Building Bazley's bound for ¹A₁, ³B₂ and ¹B₂ in He₃⁴⁺ (isosceles triangle with apex angle 150°, R = 1.25 bohr)

Two electrons move in the continuum around fixed nuclei: He(1) and He(3) are each a distance R from He(2), at an angle of 150°, where R = 1.25. In atomic units Ĥ = h₁ + h₂ + 1/r₁₂, with h = −∇²/2 − 2/r_He(1) − 2/r_He(2) − 2/r_He(3). Energies omit the nuclear repulsion, 2·4/1.25 + 4/2.415 ≈ 8.056. The point group is C2v, with He(1) at (0, 1.21, −0.11), He(2) at (0, 0, 0.22) and He(3) at (0, −1.21, −0.11). In each of the sectors ¹A₁ (totally symmetric), ³B₂ (transforming like y) and ¹B₂, the levels are E₀ ≤ E₁ ≤ …, with each multiplet counted once. Which configurations carry the lower bound on E₀?

Bounds are rounded outwards (lower ones down, upper ones up). Gaps and percentages come from the printed numbers.

The states of h below −0.81 are counted by the eigenvalues above 1 of its Birman–Schwinger kernel. Expanding that in 1950 Sturmians, with a bound on the rest, shows that eigenvalue number 32 is at most 0.971, so there are only 31: 13×a₁ + 8×b₂ + 7×b₁ + 3×a₂. Gaussian orbitals |i⟩ approximate those, and 5×a₁ + 3×b₁ + 3×b₂ + a₂ more, marked °, allow for correlation. Bounds on their residuals prove h ≥ Σ eᵢ|i⟩⟨i| − 0.81(1 − P), where P projects on all 43. These are the main ones used below, with their radius about the centre of charge, their mean inverse distance from each kind of centre (which shows where they sit) and their e:

orbital | √⟨r²⟩ | ⟨1/r_He(1)⟩ | ⟨1/r_He(2)⟩ | e
1a₁ | 0.899 | 0.95 | 1.85 | −5.364
1b₂ | 1.34 | 1.31 | 0.85 | −4.332
2a₁ | 1.38 | 1.15 | 1.28 | −3.504
3a₁ | 1.6 | 0.66 | 0.82 | −2.664
4a₁ | 2.1 | 0.55 | 0.64 | −2.128
2b₂ | 2.0 | 0.61 | 0.61 | −1.963
3b₂ | 2.7 | 0.53 | 0.49 | −1.791
9a₁ | 3.9 | 0.34 | 0.35 | −1.167
7b₂ | 4.6 | 0.31 | 0.30 | −1.015
15a₁° | 2.5 | 0.97 | 0.90 | −0.548
10b₂° | 2.8 | 0.73 | 0.82 | −0.369

Without repulsion a configuration has its bare energy, the sum of its e. A state with an electron outside P is only known to lie above −5.364 − 0.81 = −6.174, a ceiling on every bound from these orbitals. Bazley's projection restores part of the repulsion: by Cauchy–Schwarz, 1/r₁₂ is at least the operator that is (Q r₁₂ Q)⁻¹ on a set Q of configurations and 0 elsewhere, so that replacement lowers every level. A bound is set either by an eigenvalue of the matrix inside Q or by something left outside. Q starts from the lowest configuration. Each later step adds the lowest one outside if that holds the bound down, and otherwise the one that gains most at that step. The first few give a certificate: with their bare energies D on a diagonal and a rounded matrix M ≥ Q r₁₂ Q, completing squares in D + M⁻¹ − x leaves as many negative ones as there are eigenvalues below x. That is done with the exact M⁻¹ and shown rounded, without terms under 0.0005, and rounding M and x can leave it a little below the table's row for the same configurations. The conclusions use each table's last row, and not these short certificates.

¹A₁ has 18·19/2 (a₁⊗a₁) + 11·12/2 (b₂⊗b₂) + 10·11/2 (b₁⊗b₁) + 4·5/2 (a₂⊗a₂) = 302 configurations. From above, 256 correlated Gaussians give −9.6677, which leaves 1.0603 to recover from bare (1a₁)².

added to Q | its bare energy | bound set by | E₀ ≥ | recovered
(1a₁)² | −5.364 − 5.364 = −10.728 | Q's matrix | −9.852 | 82.6%
1a₁ 2a₁ | −5.364 − 3.504 = −8.868 | Q's matrix | −9.818 | 85.8%
(1b₂)² | −4.332 − 4.332 = −8.664 | Q's matrix | −9.802 | 87.3%
1a₁ 4a₁ | −5.364 − 2.128 = −7.492 | Q's matrix | −9.791 | 88.4%
(2a₁)² | −3.504 − 3.504 = −7.008 | Q's matrix | −9.781 | 89.3%
1a₁ 15a₁° | −5.364 − 0.548 = −5.912 | Q's matrix | −9.776 | 89.8%
1a₁ 9a₁ | −5.364 − 1.167 = −6.531 | Q's matrix | −9.771 | 90.3%
all 302 |  | Q's matrix | −9.718 | 95.3%

For the first three, with x = −9.803:

rows of M | rows of M⁻¹, to four decimals | diagonal of D + M⁻¹ − x
1.141  −0.320  0.286 | 0.9539  0.1781  −0.1096 | 0.0289
−0.320  1.402  −0.506 | 0.1781  0.8343  0.2228 | 1.7693
0.286  −0.506  1.666 | −0.1096  0.2228  0.6867 | 1.8257

The quadratic form is about 1.826(v₃ − 0.060v₁ + 0.122v₂)² + 1.742(v₂ + 0.110v₁)² + 0.0012v₁². Outside Q nothing is below 1a₁ 3a₁ at −8.028, so E₀ ≥ −9.803, against the table's −9.802.

³B₂ has 18·11 (a₁⊗b₂) + 10·4 (b₁⊗a₂) = 238 configurations. From above, 256 correlated Gaussians give −9.0619, which leaves 0.6341 to recover from bare 1a₁ 1b₂.

added to Q | its bare energy | bound set by | E₀ ≥ | recovered
1a₁ 1b₂ | −5.364 − 4.332 = −9.696 | Q's matrix | −9.131 | 89.1%
1b₂ 2a₁ | −4.332 − 3.504 = −7.836 | Q's matrix | −9.107 | 92.9%
1a₁ 3b₂ | −5.364 − 1.791 = −7.155 | Q's matrix | −9.102 | 93.7%
1b₂ 3a₁ | −4.332 − 2.664 = −6.996 | Q's matrix | −9.099 | 94.1%
1a₁ 10b₂° | −5.364 − 0.369 = −5.733 | Q's matrix | −9.097 | 94.5%
1a₁ 7b₂ | −5.364 − 1.015 = −6.379 | Q's matrix | −9.095 | 94.8%
2a₁ 3b₂ | −3.504 − 1.791 = −5.295 | Q's matrix | −9.093 | 95.1%
all 238 |  | Q's matrix | −9.077 | 97.6%

For the first three, with x = −9.103:

rows of M | rows of M⁻¹, to four decimals | diagonal of D + M⁻¹ − x
1.770  −0.466  −0.226 | 0.6044  0.1272  0.0469 | 0.0114
−0.466  2.178  0.100 | 0.1272  0.4867  −0.0075 | 1.7537
−0.226  0.100  2.642 | 0.0469  −0.0075  0.3828 | 2.3308

The quadratic form is about 2.331(v₃ + 0.020v₁ − 0.003v₂)² + 1.754(v₂ + 0.073v₁)² + 0.0013v₁². Outside Q nothing is below 1a₁ 2b₂ at −7.327, so E₀ ≥ −9.103, against the table's −9.102.

¹B₂ has 18·11 (a₁⊗b₂) + 10·4 (b₁⊗a₂) = 238 configurations. From above, 256 correlated Gaussians give −8.6983, which leaves 0.9977 to recover from bare 1a₁ 1b₂.

added to Q | its bare energy | bound set by | E₀ ≥ | recovered
1a₁ 1b₂ | −5.364 − 4.332 = −9.696 | Q's matrix | −8.862 | 83.6%
1b₂ 2a₁ | −4.332 − 3.504 = −7.836 | Q's matrix | −8.842 | 85.6%
1a₁ 3b₂ | −5.364 − 1.791 = −7.155 | Q's matrix | −8.825 | 87.3%
1a₁ 10b₂° | −5.364 − 0.369 = −5.733 | Q's matrix | −8.814 | 88.4%
1a₁ 7b₂ | −5.364 − 1.015 = −6.379 | Q's matrix | −8.803 | 89.5%
1b₂ 4a₁ | −4.332 − 2.128 = −6.460 | Q's matrix | −8.792 | 90.6%
1b₂ 15a₁° | −4.332 − 0.548 = −4.880 | Q's matrix | −8.787 | 91.1%
all 238 |  | Q's matrix | −8.746 | 95.2%

For the first three, with x = −8.826:

rows of M | rows of M⁻¹, to four decimals | diagonal of D + M⁻¹ − x
1.199  −0.250  −0.291 | 0.8909  0.1693  0.0889 | 0.0209
−0.250  1.235  0.154 | 0.1693  0.8478  −0.0310 | 1.8378
−0.291  0.154  2.623 | 0.0889  −0.0310  0.3929 | 2.0639

The quadratic form is about 2.064(v₃ + 0.043v₁ − 0.015v₂)² + 1.837(v₂ + 0.093v₁)² + 0.0012v₁². Outside Q nothing is below 1a₁ 2b₂ at −7.327, so E₀ ≥ −8.826, against the table's −8.825.

Taking out of the full Q every configuration with an orbital of one symmetry lowers the bounds by:

orbitals | ¹A₁ | ³B₂ | ¹B₂
a₁ | 1.010 (to bare (1a₁)²) | 0.619 (to bare 1a₁ 1b₂) | 0.950 (to bare 1a₁ 1b₂)
b₂ | 0.037 | 0.619 (to bare 1a₁ 1b₂) | 0.950 (to bare 1a₁ 1b₂)
b₁ | 0.012 | 0.002 | 0.009
a₂ | 0.001 | 0.002 | 0.009

The full bounds took 17 s. In the vector that attains each (uncertified), the slack comes from the projected repulsion and from replacing h by e. Those two parts reach from the unrounded bound up to that vector's own true energy, and so need not add up to the gap to the Gaussians' upper bound. That gap is also given relative to the ionization energy (the ion's ground energy, from a separate trial function, less this level's upper bound: −5.359 + 9.667 = 4.308 for ¹A₁, −5.359 + 9.061 = 3.702 for ³B₂, −5.359 + 8.698 = 3.339 for ¹B₂).

sector | leading weights | true − projected repulsion | ⟨h₁ + h₂⟩ − bare | gap
¹A₁ | (1a₁)² 0.962, 1a₁ 2a₁ 0.020, (1b₂)² 0.011 | 0.9722 − 0.9255 = 0.0467 | 0.0110 | 0.0503 (1.2%)
³B₂ | 1a₁ 1b₂ 0.990, 1b₂ 2a₁ 0.0074, 1a₁ 3b₂ 0.00080 | 0.6043 − 0.5992 = 0.0051 | 0.0099 | 0.0151 (0.41%)
¹B₂ | 1a₁ 1b₂ 0.976, 1b₂ 2a₁ 0.012, 1a₁ 3b₂ 0.0056 | 0.9336 − 0.8922 = 0.0414 | 0.0122 | 0.0477 (1.4%)